Weighted clusters for the spin-1/2 Heisenberg model on the staggered dimer square lattice, J = (1, 0.4, 0.5)

Spins 1/2 sit on the infinite staggered dimer square lattice. Its 2D cell has two sites (A1, A2), and A2(−1,1) is A2 shifted by (−1,1) cells. Each cell's four bonds form three symmetry classes:
class 1, J₁ = 1: A1–A2 (making dimers)
class 2, J₂ = 0.4: A1–A2(−1,1) (making dimers)
class 3, J₃ = 0.5: A1–A2(−1,0), A1–A2(0,1) (making chains)
H = Σ J Sᵢ·Sⱼ counts each bond once, with ħ = 1. Bound the ground-state energy per site, e.

Bounds are rounded outwards (lower ones down, upper ones up). Unless stated otherwise, gaps and percentages come from the printed numbers.

Let c₁, c₂, c₃ be the means of ⟨S·S⟩ over each class. Then e = 0.5 c₁ + 0.2 c₂ + 0.5 c₃. Adding angular momenta shows c₁ + c₂ ≥ −1 on a two-arm star (A1, A2, A2(−1,1)), c₁ + c₃ ≥ −1 on a two-arm star (A1, A2, A2(−1,0)) and c₁ + 2c₃ ≥ −5/4 on a three-arm star (A1, A2, A2(−1,0), A2(0,1)). Multiplying by 0.2, 0.1 and 0.2 and summing gives e ≥ −0.5500.

Any state bounds e from above. These repeat a unit along the given cell vectors, perhaps with commuting or disjoint gates on top, so that interval arithmetic can evaluate them on the infinite lattice.
optimized unit | repeated by | e ≤
two unentangled spins | (1,0) (0,1) | −0.3 + 10⁻⁶
two spins with 4 commuting gates exp(−iθSᶻSᶻ), one a bond, in local axes | (1,0) (0,1) | −0.4102
one 16-site cluster | (3,−2) (1,2) | −0.4102
one 16-site cluster joined by three 4-site gates | (3,−2) (1,2) | −0.4219

For Anderson's cluster bound, spread one cell's total couplings, 1 for c₁, 0.4 for c₂ and 1 for c₃, over the matching terms in a cluster, to make an operator W. Averaged over its symmetry copies, ⟨W⟩ = 2e in the ground state, so e ≥ λ/2 for its lowest eigenvalue λ. The weights can be tuned, and other terms added with weights that cancel over equivalent places, since neither changes that average. These are six of 50 clusters tried with tuned weights, each the best trade-off of bound and simplicity in its size range, except IV, picked as a weaker contrast:
I, A1 with its four neighbours and one further site: A1, A2(−1,1), A2, A1(−1,1), A2(−1,0), A2(0,1)
II, a class-2 bond with its six neighbours: A1, A2(−1,1), A2, A1(−1,1), A1(−1,0), A1(0,1), A2(−1,0), A2(0,1)
III, A1 with its four neighbours and six further sites: A1, A2(−1,1), A2, A1(−1,1), A1(1,−1), A2(−1,0), A2(0,1), A1(−1,0), A1(0,1), A1(1,0), A1(0,−1)
IV, a class-1 bond with its six neighbours and four further sites: A1, A2, A1(1,−1), A2(−1,1), A1(1,0), A1(0,−1), A2(−1,0), A2(0,1), A1(−1,0), A1(0,1), A2(1,0), A2(0,−1)
V, A1 with its four neighbours and eight further sites: A1, A2(−1,1), A2, A1(−1,1), A1(1,−1), A2(−1,0), A2(0,1), A1(−1,0), A1(0,1), A1(1,0), A1(0,−1), A1(1,1), A1(−1,−1)
VI, a class-1 bond with its six neighbours and eight further sites: A1, A2, A1(1,−1), A2(−1,1), A1(−1,1), A2(1,−1), A1(2,−2), A2(−2,2), A1(1,0), A1(0,−1), A2(−1,0), A2(0,1), A1(−1,0), A1(0,1), A2(1,0), A2(0,−1)

The table has certified lower bounds on e, with the number of free weights in brackets. The gap is from a row's best bound to the best trial state's energy, relative to that energy's magnitude, 0.4219.
cluster | sites | bonds by class | equal weights | tuned weights | added pair terms | added four-site terms | gap | seconds
I | 6 | 2+1+2 | −0.5152 | −0.4776 (1) | −0.4776 (3) | none free | 13% | <0.1
II | 8 | 4+1+4 | −0.4879 | −0.4740 (1) | −0.4738 (2) | none free | 12% | 0.3
III | 11 | 4+4+6 | −0.4725 | −0.4558 (6) | −0.4503 (19) | −0.4494 (151) | 6.5% | 29
IV | 12 | 5+4+8 | −0.4962 | −0.4594 (3) | −0.4561 (7) | −0.4555 (33) | 8.0% | 2
V | 13 | 4+4+8 | −0.4633 | −0.4519 (7) | −0.4439 (28) | not run | 5.2% | 3
VI | 16 | 7+6+8 | −0.4788 | −0.4518 (5) | −0.4469 (19) | not run | 5.9% | 18
On V, tuned weights close 28% of the gap from −0.4633 and added pair terms 19%. The 11 sites of III beat the 12 of IV by 0.0061.

Number the sites of V from 1 to 13. Each row's terms share its weight evenly.
for | terms | equal weight | mean in a ground state of that W | tuned weight
c₁ | 1–3 | 0.25 | −0.489 | 0.55
c₁ | 2–4 | 0.25 | −0.643 | 0.15
c₁ | 6–8, 7–9 | 0.5 | −0.564 | 0.3
c₂ | 1–2 | 0.1 | −0.180 | 0.23
c₂ | 3–5 | 0.1 | −0.285 | 0.11
c₂ | 6–11, 7–10 | 0.2 | −0.259 | 0.06
c₃ | 1–6, 1–7 | 0.25 | −0.224 | 0.49
c₃ | 2–8, 2–9 | 0.25 | −0.195 | 0.17
c₃ | 3–10, 3–11 | 0.25 | −0.327 | 0.22
c₃ | 6–13, 7–12 | 0.25 | −0.305 | 0.12
Equal weights let c₁ be −0.643 on 2–4 but −0.489 on the equivalent 1–3. Tuning gives these two terms the weights 0.15 and 0.55, and both means become −0.549 in a mixture of the tuned W's lowest states. For total Sᶻ = 1/2, 3/2, 5/2, 7/2, 9/2, W's lowest levels are −0.9037, −0.9037, −0.9037, −0.7426, −0.5366, and no other sector goes below the least of them. With these rounded weights, interval Cholesky factorization proves W ≥ −0.9037, so e ≥ −0.4519.

That optimum still tells apart operators that the lattice makes equivalent. Added terms equalize the sets (a), (b) and (c) in turn, each the best of up to four tried, using 13 of the 21 further free weights.
set | added terms | mean just before its turn | weight
(a) | S·S on 1–8, 1–9 | 0.181 | −0.054
(a) | S·S on 1–10, 1–11 | 0.181 | −0.046
(a) | S·S on 2–6, 2–7 | 0.182 | −0.177
(a) | S·S on 3–6, 3–7 | 0.182 | −0.074
(a) | S·S on 4–8, 4–9 | 0.192 | 0.135
(a) | S·S on 5–10, 5–11 | 0.248 | 0.073
(a) | S·S on 8–13, 9–12 | 0.202 | 0.115
(a) | S·S on 10–12, 11–13 | 0.243 | 0.028
(b) | S·S on 1–12, 1–13 | 0.140 | −0.054
(b) | S·S on 6–7 | 0.150 | −0.02
(b) | S·S on 8–9 | 0.161 | 0.034
(b) | S·S on 10–11 | 0.247 | 0.04
(c) | S·S on 1–4 | 0.170 | −0.003
(c) | S·S on 1–5 | 0.170 | −0.03
(c) | S·S on 2–3 | 0.169 | −0.036
(c) | S·S on 8–11, 9–10 | 0.201 | 0.069
The ten earlier weights are now 0.561, 0.157, 0.282, 0.175, 0.124, 0.101, 0.414, 0.134, 0.278, 0.174. With this rounding, W ≥ −0.8903, so e ≥ −0.4452, a gain of 0.0067. With unrounded weights, the three steps bring 60%, 30% and 10% of the gain. The table's −0.4439 comes from a separate certificate, with all 28 free weights tuned to seven decimals.

The best lower bound is the table's entry for V with added pair terms, whose certificate isn't printed. So −0.4439 ≤ e ≤ −0.4219, which is 0.1219 to 0.1439 below the unentangled state's −0.3. Quantum Monte Carlo on 968 sites at temperature 1/40 gives an uncertified −0.4291 ± 0.0001, 67% of the way from the lower bound to the upper.
uncertified mean | optimum of cluster V | best trial state | difference × coefficient in e
c₁ | −0.5432 | −0.5396 | 0.0018
c₂ | −0.2318 | −0.1980 | 0.0068
c₃ | −0.2518 | −0.2250 | 0.0134
The last column adds up to 0.0220, which is cluster V's gap.

Retuning cluster V, without added terms, at other values of J₂ gives these bounds, beside its uncertified means:
J₂ | e ≥ | c₁ | c₂ | c₃
−0.2 | −0.4094 | −0.66 | −0.02 | −0.16
0 | −0.4166 | −0.62 | −0.11 | −0.21
0.2 | −0.4309 | −0.59 | −0.18 | −0.24
0.6 | −0.4793 | −0.51 | −0.31 | −0.27
0.8 | −0.5130 | −0.47 | −0.37 | −0.26
1.2 | −0.5979 | −0.38 | −0.48 | −0.24
Used as a trial state at another J₂, the original ground state has energy e + (0.5 c₂)(J₂ − 0.4), which can't be below that row's bound. Since e ≤ −0.4219, J₂ = 1.2 gives c₂ ≥ (−0.5979 + 0.4219)/0.4 ≥ −0.440 and J₂ = −0.2 gives c₂ ≤ (−0.4094 + 0.4219)/(−0.3) ≤ −0.041.